Anderson's cluster bound for the quantum Blume–Capel model on the infinite simple cubic lattice

Each site is bonded to its six nearest neighbours. For spins 1, H = Σ J SᵢᶻSⱼᶻ + Σ D (Sᵢᶻ)² − Σ h Sᵢˣ. Enclose the ground-state energy per site, e₀, for
  (a) J = −1; D = −1; h = 2
  (b) J = −1; D = −1; h = 4

Bounds are rounded outwards (lower ones down, upper ones up). Percentages come from the rounded numbers as printed.

(a) The lattice contains a square, with bonds 1–2, 1–4, 2–3, 3–4. Let K be the same model on this cluster, with J = −3; D = −1; h = 2. Its couplings total ΣJ = −12, ΣD = −4, Σh = 8, which is what H has for 4 sites, counting half of each bond at a site. The lattice's symmetries reach every site and every bond, so all copies of K add up to a multiple of H. Hence e₀ is at least K's lowest level divided by that number of sites.

To avoid roots, write each coefficient as ψ times √2 for every site with Sᶻ = 0. No off-diagonal element is positive, so by Perron–Frobenius some ground state is nonnegative and has every symmetry. Up to the site permutations (1 2 3 4) and (1 3), and flipping all spins, the amplitudes (with their weights) are ψ₁ on ↑↑↑↑ (2), ψ₂ on ↑↑↑0 (16), ψ₃ on ↑↑↑↓ (8), ψ₄ on ↑↑00 (32), ψ₅ on ↑↑0↓ (32), ψ₆ on ↑↑↓↓ (4), ψ₇ on ↑0↑0 (16), ψ₈ on ↑0↑↓ (16), ψ₉ on ↑000 (64), ψ₁₀ on ↑00↓ (32), ψ₁₁ on ↑0↓0 (16), ψ₁₂ on ↑↓↑↓ (2), ψ₁₃ on 0000 (16). The weight w counts the configurations that share an amplitude, times 2 for each site with Sᶻ = 0. K is symmetric for the squared norm Σ wψ², and ⟨K⟩ = Σ wψ(Kψ)/Σ wψ². On the amplitudes, K acts as
  (Kψ)₁ = −16ψ₁ − 8ψ₂
  (Kψ)₂ = −ψ₁ − 9ψ₂ − ψ₃ − 4ψ₄ − 2ψ₇
  (Kψ)₃ = −2ψ₂ − 4ψ₃ − 4ψ₅ − 2ψ₈
  (Kψ)₄ = −2ψ₂ − 5ψ₄ − 2ψ₅ − 4ψ₉
  (Kψ)₅ = −ψ₃ − 2ψ₄ − 3ψ₅ − ψ₆ − 2ψ₁₀ − 2ψ₁₁
  (Kψ)₆ = −8ψ₅ − 4ψ₆
  (Kψ)₇ = −2ψ₂ − 2ψ₇ − 2ψ₈ − 4ψ₉
  (Kψ)₈ = −ψ₃ − 2ψ₇ + 3ψ₈ − 4ψ₁₀ − ψ₁₂
  (Kψ)₉ = −2ψ₄ − ψ₇ − ψ₉ − 2ψ₁₀ − ψ₁₁ − 2ψ₁₃
  (Kψ)₁₀ = −2ψ₅ − 2ψ₈ − 4ψ₉ + ψ₁₀
  (Kψ)₁₁ = −4ψ₅ − 4ψ₉ − 2ψ₁₁
  (Kψ)₁₂ = −8ψ₈ + 8ψ₁₂
  (Kψ)₁₃ = −8ψ₉
For any positive ψ, the lowest level is a weighted average of the entry-by-entry ratios Kψ/ψ, as the overlap of ψ with that nonnegative ground state shows. So the least ratio is a lower bound (Barta). ψ = (93, 14, 3, 3, 1, 1, 3, 1, 1, 1, 1, 1, 1) gives Kψ = (−1600, −240, −46, −49, −17, −12, −40, −11, −15, −7, −10, 0, −8), so e₀ ≥ (−1600/93)/4 = −400/93 ≥ −4.3011.

For an upper bound, give every site the unnormalized amplitudes (7, √2, 0) on ↑, 0, ↓, with ⟨Sᶻ⟩ = 49/51, ⟨(Sᶻ)²⟩ = 49/51 and ⟨Sˣ⟩ = 14/51. With 3 bonds per site, e₀ ≤ −3·(49/51)·(49/51) − 49/51 − 2·(14/51) = −3710/867 ≤ −4.2791.

Hence −4.3011 ≤ e₀ ≤ −4.2791, a gap of 0.61% of the trial energy's depth below the spectrum's mean (at −2/3).

(b) The lattice contains a square, with bonds 1–2, 1–4, 2–3, 3–4. Let K be the same model on this cluster, with J = −3; D = −1; h = 4. Its couplings total ΣJ = −12, ΣD = −4, Σh = 16, which is what H has for 4 sites.

Now
  (Kψ)₁ = −16ψ₁ − 16ψ₂
  (Kψ)₂ = −2ψ₁ − 9ψ₂ − 2ψ₃ − 8ψ₄ − 4ψ₇
  (Kψ)₃ = −4ψ₂ − 4ψ₃ − 8ψ₅ − 4ψ₈
  (Kψ)₄ = −4ψ₂ − 5ψ₄ − 4ψ₅ − 8ψ₉
  (Kψ)₅ = −2ψ₃ − 4ψ₄ − 3ψ₅ − 2ψ₆ − 4ψ₁₀ − 4ψ₁₁
  (Kψ)₆ = −16ψ₅ − 4ψ₆
  (Kψ)₇ = −4ψ₂ − 2ψ₇ − 4ψ₈ − 8ψ₉
  (Kψ)₈ = −2ψ₃ − 4ψ₇ + 3ψ₈ − 8ψ₁₀ − 2ψ₁₂
  (Kψ)₉ = −4ψ₄ − 2ψ₇ − ψ₉ − 4ψ₁₀ − 2ψ₁₁ − 4ψ₁₃
  (Kψ)₁₀ = −4ψ₅ − 4ψ₈ − 8ψ₉ + ψ₁₀
  (Kψ)₁₁ = −8ψ₅ − 8ψ₉ − 2ψ₁₁
  (Kψ)₁₂ = −16ψ₈ + 8ψ₁₂
  (Kψ)₁₃ = −16ψ₉
ψ = (77, 24, 10, 10, 6, 6, 8, 4, 5, 4, 5, 3, 4) gives Kψ = (−1616, −502, −200, −210, −126, −120, −168, −78, −103, −76, −98, −40, −80), so e₀ ≥ (−21)/4 = −21/4 = −5.25.

For an upper bound, give every site the unnormalized amplitudes (9, 3√2, 1) on ↑, 0, ↓, with ⟨Sᶻ⟩ = 4/5, ⟨(Sᶻ)²⟩ = 41/50 and ⟨Sˣ⟩ = 3/5. With 3 bonds per site, e₀ ≤ −3·(4/5)·(4/5) − 41/50 − 4·(3/5) = −5.14.

Hence −5.25 ≤ e₀ ≤ −5.14, a gap of 2.5% of the trial energy's depth below the spectrum's mean (at −2/3).